A particle in a polyiamond of 44 triangles

·· ▼A ▲B ▼C ▲D ▼E ▲F ▼G ▲H ▼I ▲J
·· ▲K ▼L ▲M ▼N ▲O ▼P ▲Q ▼R ▲S ··
▲T ▼U ▲V ▼W ▲X ▼Y ▲Z ▼a ▲b ▼c ··
▼d ·· ▼e ▲f ▼g ▲h ▼i ▲j ▼k ▲l ··
·· ·· ·· ·· ▲m ▼n ▲o ▼p ▲q ▼r ··

These equilateral triangles of side 1 are joined along their common edges. Bound the lowest eigenvalue λ₁ of the continuum −∇² with hard walls. How much must be known about the higher levels?

Bounds are rounded outwards (lower ones down, upper ones up), and the tabulated levels μ are rounded down and Ritz values up. Gaps come from the printed bounds.

The area is 11√3, so Faber–Krahn gives λ₁ ≥ 0.9535. Along the three lattice directions, chord lengths ℓ are at most (5, 5, 5) in Q, Z and a; (5, 5, 4) in B, C, D, E, F, L, M, N, O, P, W, X, Y, b, h and i; (5, 4, 4) in g, j and k. Each chord costs at least π²/ℓ², |∇ψ|² is 2/3 of the three squared derivatives' sum, and no triangle, listed or not, has a smaller Σ1/ℓ² than the first, so λ₁ ≥ (2π²/3)(1/25 + 1/25 + 1/25) ≥ 0.7895.

Crouzeix–Raviart functions are linear on each triangle and match only at edge midpoints. Their lowest level μ obeys μu = 16u − 4s, where s sums u over the other edges of an edge's two triangles. By Collatz–Wielandt, the largest s/u for any positive u on the 55 inner edges bounds μ from below:

edge | u | s | s/u ≤
AB | 15 | 22 + 33 = 55 | 3.667
BC | 22 | 15 + 33 + 31 = 79 | 3.591
BL | 33 | 15 + 22 + 30 + 55 = 122 | 3.697
CD | 31 | 22 + 34 + 59 = 115 | 3.710
DE | 34 | 31 + 59 + 34 = 124 | 3.648
DN | 59 | 31 + 34 + 72 + 84 = 221 | 3.746
EF | 34 | 34 + 32 + 61 = 127 | 3.736
FG | 32 | 34 + 61 + 23 = 118 | 3.688
FP | 61 | 34 + 32 + 85 + 76 = 227 | 3.722
GH | 23 | 32 + 17 + 35 = 84 | 3.653
HI | 17 | 23 + 35 + 5 = 63 | 3.706
HR | 35 | 23 + 17 + 59 + 30 = 129 | 3.686
IJ | 5 | 17 | 3.400
KL | 30 | 33 + 22 + 55 = 110 | 3.667
KU | 22 | 30 + 17 + 34 = 81 | 3.682
LM | 55 | 33 + 30 + 72 + 71 = 206 | 3.746
MN | 72 | 59 + 55 + 71 + 84 = 269 | 3.737
MW | 71 | 55 + 72 + 58 + 80 = 265 | 3.733
NO | 84 | 59 + 72 + 85 + 97 = 313 | 3.727
OP | 85 | 61 + 84 + 97 + 76 = 318 | 3.742
OY | 97 | 84 + 85 + 94 + 99 = 362 | 3.732
PQ | 76 | 61 + 85 + 59 + 79 = 284 | 3.737
QR | 59 | 35 + 76 + 79 + 30 = 220 | 3.729
Qa | 79 | 76 + 59 + 90 + 69 = 294 | 3.722
RS | 30 | 35 + 59 + 18 = 112 | 3.734
Sc | 18 | 30 + 37 = 67 | 3.723
TU | 17 | 22 + 5 + 34 = 61 | 3.589
Td | 5 | 17 | 3.400
UV | 34 | 22 + 17 + 58 + 30 = 127 | 3.736
VW | 58 | 71 + 34 + 30 + 80 = 215 | 3.707
Ve | 30 | 34 + 58 + 20 = 112 | 3.734
WX | 80 | 71 + 58 + 94 + 76 = 299 | 3.738
XY | 94 | 97 + 80 + 76 + 99 = 352 | 3.745
Xg | 76 | 80 + 94 + 43 + 65 = 282 | 3.711
YZ | 99 | 97 + 94 + 90 + 89 = 370 | 3.738
Za | 90 | 79 + 99 + 89 + 69 = 336 | 3.734
Zi | 89 | 99 + 90 + 74 + 70 = 333 | 3.742
ab | 69 | 79 + 90 + 37 + 51 = 257 | 3.725
bc | 37 | 18 + 69 + 51 = 138 | 3.730
bk | 51 | 69 + 37 + 53 + 31 = 190 | 3.726
ef | 20 | 30 + 43 = 73 | 3.650
fg | 43 | 76 + 20 + 65 = 161 | 3.745
gh | 65 | 76 + 43 + 74 + 50 = 243 | 3.739
hi | 74 | 89 + 65 + 50 + 70 = 274 | 3.703
hn | 50 | 65 + 74 + 21 + 26 = 186 | 3.720
ij | 70 | 89 + 74 + 53 + 46 = 262 | 3.743
jk | 53 | 51 + 70 + 46 + 31 = 198 | 3.736
jp | 46 | 70 + 53 + 26 + 22 = 171 | 3.718
kl | 31 | 51 + 53 + 11 = 115 | 3.710
lr | 11 | 31 + 9 = 40 | 3.637
mn | 21 | 50 + 26 = 76 | 3.620
no | 26 | 50 + 21 + 26 = 97 | 3.731
op | 26 | 46 + 26 + 22 = 94 | 3.616
pq | 22 | 46 + 26 + 9 = 81 | 3.682
qr | 9 | 11 + 22 = 33 | 3.667

So μ ≥ 16 − 4×221/59 = 60/59, from DN. Liu's bound 1/λ₁ ≤ 1/μ + (0.1893h)² allows for what such functions miss on triangles of side h. With h = 1 it gives λ₁ ≥ 0.9811. From above, take a continuous piecewise linear ψ with these values on the lattice with h = 1/2, where dots lie on the wall:

     ·   ·   ·   ·   ·   ·   ·   ·   ·   ·   ·
       ·   2   4   6   7   7   6   4   2   0   ·
         ·   6  10  12  13  13  10   6   ·   ·   ·
       ·   5  11  15  17  18  16  11   6   ·
     ·   4   9  14  18  20  19  16  10   4   ·
   ·   2   6  11  16  19  20  18  13   7   ·
 ·   0   ·   6  10  14  17  17  14   9   ·
   ·   ·   ·   4   7  11  13  13  10   5   ·
     ·       ·   ·   ·   7   9   8   6   2   ·
                   ·   2   4   4   4   2   ·
                 ·   ·   ·   ·   ·   ·   ·

With Σψ² = 7957 and Σψψ′ = 22080 over neighbouring pairs, λ₁ ≤ 32(23871 − 22080)/(23871 + 22080) ≤ 1.248. On finer meshes, the same two methods give:

h | edges | μ | lower | upper | gap/upper | time
1/2 | 242 | 1.145 | 1.133 | 1.238 | 8.5% | 10 ms
1/4 | 1012 | 1.168 | 1.164 | 1.202 | 3.2% | 20 ms
1/8 | 4136 | 1.1769 | 1.176 | 1.190 | 1.2% | 80 ms
1/16 | 16720 | 1.1805 | 1.1803 | 1.1857 | 0.46% | 1.0 s (also bounding λ₂ to λ₅)

The finest mesh also proves λ₂ ≥ ρ = 2.6. For a normalized trial state u of energy Λ < ρ and a field σ with div σ = −Λu, let η² = ∫|σ − ∇u|². Lehmann–Goerisch gives 1/λ₁ ≤ 1/Λ + ρη²/(Λ²(ρ − Λ)).

degree | triangles | η² | lower | upper Λ | gap/upper | time
2 | 176 | 0.0097 | 1.172 | 1.190 | 1.5% | 10 ms
4 | 176 | 0.00245 | 1.1800 | 1.1845 | 0.38% | 30 ms
2 | 292, graded | 0.00132 | 1.1817 | 1.1842 | 0.21% | 20 ms
4 | 408, graded | 1.16×10⁻⁵ | 1.182966 | 1.182988 | 0.0019% | 60 ms

Keep degree 4 without grading, whose lowest Ritz values are 1.1845, 2.610, 3.148 and 4.720. With n states, ρ must bound level n + 1 and exceed the n-th of these.

n | source of ρ | ρ | λ₁ ≥ | gap/1.1845
1 | two equal discs (Krahn–Szegő) | 1.90 | 1.1780 | 0.55%
1 | h = 1/2 | 2.46 | 1.1798 | 0.40%
1 | h = 1/4 | 2.56 | 1.1799 | 0.39%
1 | h = 1/16 | 2.60 | 1.1800 | 0.38%
2 | h = 1/16 | 3.13 | 1.1805 | 0.34%
4 | h = 1/16 | 5.17 | 1.1813 | 0.27%